A one-dimensional mixture of four Bose gases with contact repulsion

Spinless particles fill an infinite line, with ħ = 1, total density 1 and pair potentials λc δ(x − x′). We bound the ground-state energy per particle, E, at λ = 0.05, 0.1, 0.5 and 10.

Species | Density | Mass | c with A | c with B | c with C | c with D
A (boson) | 0.2 | 1 | 8 | 2 | 0 | 1
B (boson) | 0.2 | 1 | 2 | 4 | 1 | 0
C (boson) | 0.2 | 1 | 0 | 1 | 5 | 4
D (boson) | 0.4 | 1 | 1 | 0 | 4 | 4

Bounds on E and e(γ) are rounded outwards (lower ones down, upper ones up). Gaps come from the printed numbers.

A Lieb–Liniger gas of density n, inverse mass μ and coupling g has the energy density μn³e(γ)/2, with γ = g/(μn). Here e rises from γ at weak coupling to π²/3, and is enclosed from its integral equation, at the unrounded γ. The lowest state of any symmetry is bosonic, so this is a lower bound for any set of species that share μ and g. Split H into such pieces, where the μ's of those that hold a species add to at most its 1/mass, and the g's of those that hold a pair to at most its λc. The pieces' energies add to a lower bound.

λ | Piece | n | μ | g | γ | e(γ) ≥ | Energy
0.05 | AB | 0.4 | 0.37 | 0.1 | 0.676 | 0.4691 | 0.00555
0.05 | AD | 0.6 | 0.26 | 0.05 | 0.321 | 0.2501 | 0.00702
0.05 | BC | 0.4 | 0.18 | 0.05 | 0.694 | 0.4796 | 0.00276
0.05 | CD | 0.6 | 0.739 | 0.15 | 0.338 | 0.2621 | 0.02092
0.05 | A | 0.2 | 0.37 | 0.25 | 3.38 | 1.446 | 0.00214
0.05 | B | 0.2 | 0.45 | 0.05 | 0.556 | 0.3995 | 0.00072
0.05 | C | 0.2 | 0.081 | 0.05 | 3.09 | 1.374 | 0.00045
So E ≥ 0.0395. Unused coupling: CD 0.05.
0.1 | AB | 0.4 | 0.4 | 0.2 | 1.25 | 0.7557 | 0.00967
0.1 | AD | 0.6 | 0.26 | 0.1 | 0.641 | 0.4494 | 0.01262
0.1 | BC | 0.4 | 0.2 | 0.1 | 1.25 | 0.7557 | 0.00484
0.1 | CD | 0.6 | 0.739 | 0.3 | 0.677 | 0.4696 | 0.03748
0.1 | A | 0.2 | 0.34 | 0.5 | 7.35 | 2.081 | 0.00283
0.1 | B | 0.2 | 0.4 | 0.1 | 1.25 | 0.7557 | 0.00121
0.1 | C | 0.2 | 0.061 | 0.1 | 8.20 | 2.164 | 0.00053
So E ≥ 0.0691. Unused coupling: CD 0.1.
0.5 | AB | 0.4 | 0.67 | 1 | 3.73 | 1.5274 | 0.03275
0.5 | AD | 0.6 | 0.27 | 0.5 | 3.09 | 1.3744 | 0.04008
0.5 | BC | 0.4 | 0.27 | 0.5 | 4.63 | 1.7051 | 0.01473
0.5 | CD | 0.6 | 0.729 | 1.5 | 3.43 | 1.4588 | 0.11485
0.5 | A | 0.2 | 0.06 | 2.5 | 208 | 3.2276 | 0.00077
0.5 | B | 0.2 | 0.06 | 0.5 | 41.7 | 2.9961 | 0.00072
0.5 | C | 0.2 | 0.001 | 0.5 | 2500 | 3.2846 | 0.00001
So E ≥ 0.2039. Unused coupling: CD 0.5.
10 | AB | 0.4 | 0.73 | 20 | 68.5 | 3.106 | 0.07256
10 | AD | 0.6 | 0.267 | 10 | 62.4 | 3.089 | 0.08907
10 | BC | 0.4 | 0.267 | 10 | 93.6 | 3.153 | 0.02694
10 | CD | 0.6 | 0.733 | 30 | 68.2 | 3.105 | 0.24580
10 | A | 0.2 | 0.003 | 50 | 83300 | 3.288 | 0.00004
10 | B | 0.2 | 0.003 | 10 | 16700 | 3.288 | 0.00004
So E ≥ 0.4344. Unused coupling: CC 10, CD 10.

From above, a group of species shares one Lieb–Liniger wavefunction, with μ averaged over its particles and g over its pairs. Groups that overlap are independent, and add the mean field λc n n′ for each two of their species. Separate domains divide the line; n is then the density inside one, and its energy is weighted by its share.

λ | Group | Domain (share) | n | μ | g | γ | e(γ) ≤ | Energy
0.05 | A | 1 (1) | 0.2 | 1 | 0.4 | 2.00 | 1.051 | 0.00420
0.05 | B | 1 (1) | 0.2 | 1 | 0.2 | 1.00 | 0.6393 | 0.00256
0.05 | CD | 1 (1) | 0.6 | 1 | 37/180 | 0.343 | 0.2651 | 0.02863
Mean field adds 0.01000, so E ≤ 0.0454.
0.1 | A | 1 (1) | 0.2 | 1 | 0.8 | 4.00 | 1.585 | 0.00634
0.1 | B | 1 (1) | 0.2 | 1 | 0.4 | 2.00 | 1.051 | 0.00420
0.1 | CD | 1 (1) | 0.6 | 1 | 37/90 | 0.685 | 0.4745 | 0.05125
Mean field adds 0.02000, so E ≤ 0.0818.
0.5 | A | 1 (0.41) | 20/41 | 1 | 4 | 8.20 | 2.1653 | 0.05152
0.5 | C | 1 (0.41) | 20/41 | 1 | 2.5 | 5.13 | 1.7893 | 0.04258
0.5 | B | 2 (0.59) | 20/59 | 1 | 2 | 5.90 | 1.9050 | 0.02189
0.5 | D | 2 (0.59) | 40/59 | 1 | 2 | 2.95 | 1.3390 | 0.12309
So E ≤ 0.2391.
10 | A | 1 (0.38) | 10/19 | 1 | 80 | 152 | 3.20500 | 0.088781
10 | C | 1 (0.38) | 10/19 | 1 | 50 | 95.0 | 3.15570 | 0.087416
10 | B | 2 (0.62) | 10/31 | 1 | 40 | 124 | 3.18631 | 0.033156
10 | D | 2 (0.62) | 20/31 | 1 | 40 | 62.0 | 3.08776 | 0.257046
So E ≤ 0.4664.

Method | λ = 0.05 | λ = 0.1 | λ = 0.5 | λ = 10
E ≥, pieces of one species (0.03 s per λ) | 0.0214 | 0.0358 | 0.0865 | 0.1400
E ≥, pieces of up to two species (0.08 s) | 0.0395 | 0.0691 | 0.2039 | 0.4344
E ≥, pieces of up to three species (0.08 s) | 0.0395 | 0.0691 | 0.2039 | 0.4344
E ≥, pieces of up to four species (0.08 s) | 0.0395 | 0.0691 | 0.2039 | 0.4344
E ≤, all independent | 0.0475 | 0.0879 | 0.3466 | 5.3401
E ≤, one group | 0.0509 | 0.0955 | 0.3622 | 1.3997
E ≤, all apart | 0.0979 | 0.1779 | 0.5872 | 1.5129
E ≤, best grouping | 0.0454 | 0.0818 | 0.2391 | 0.4664
best gap/upper bound | 13% | 16% | 15% | 6.9%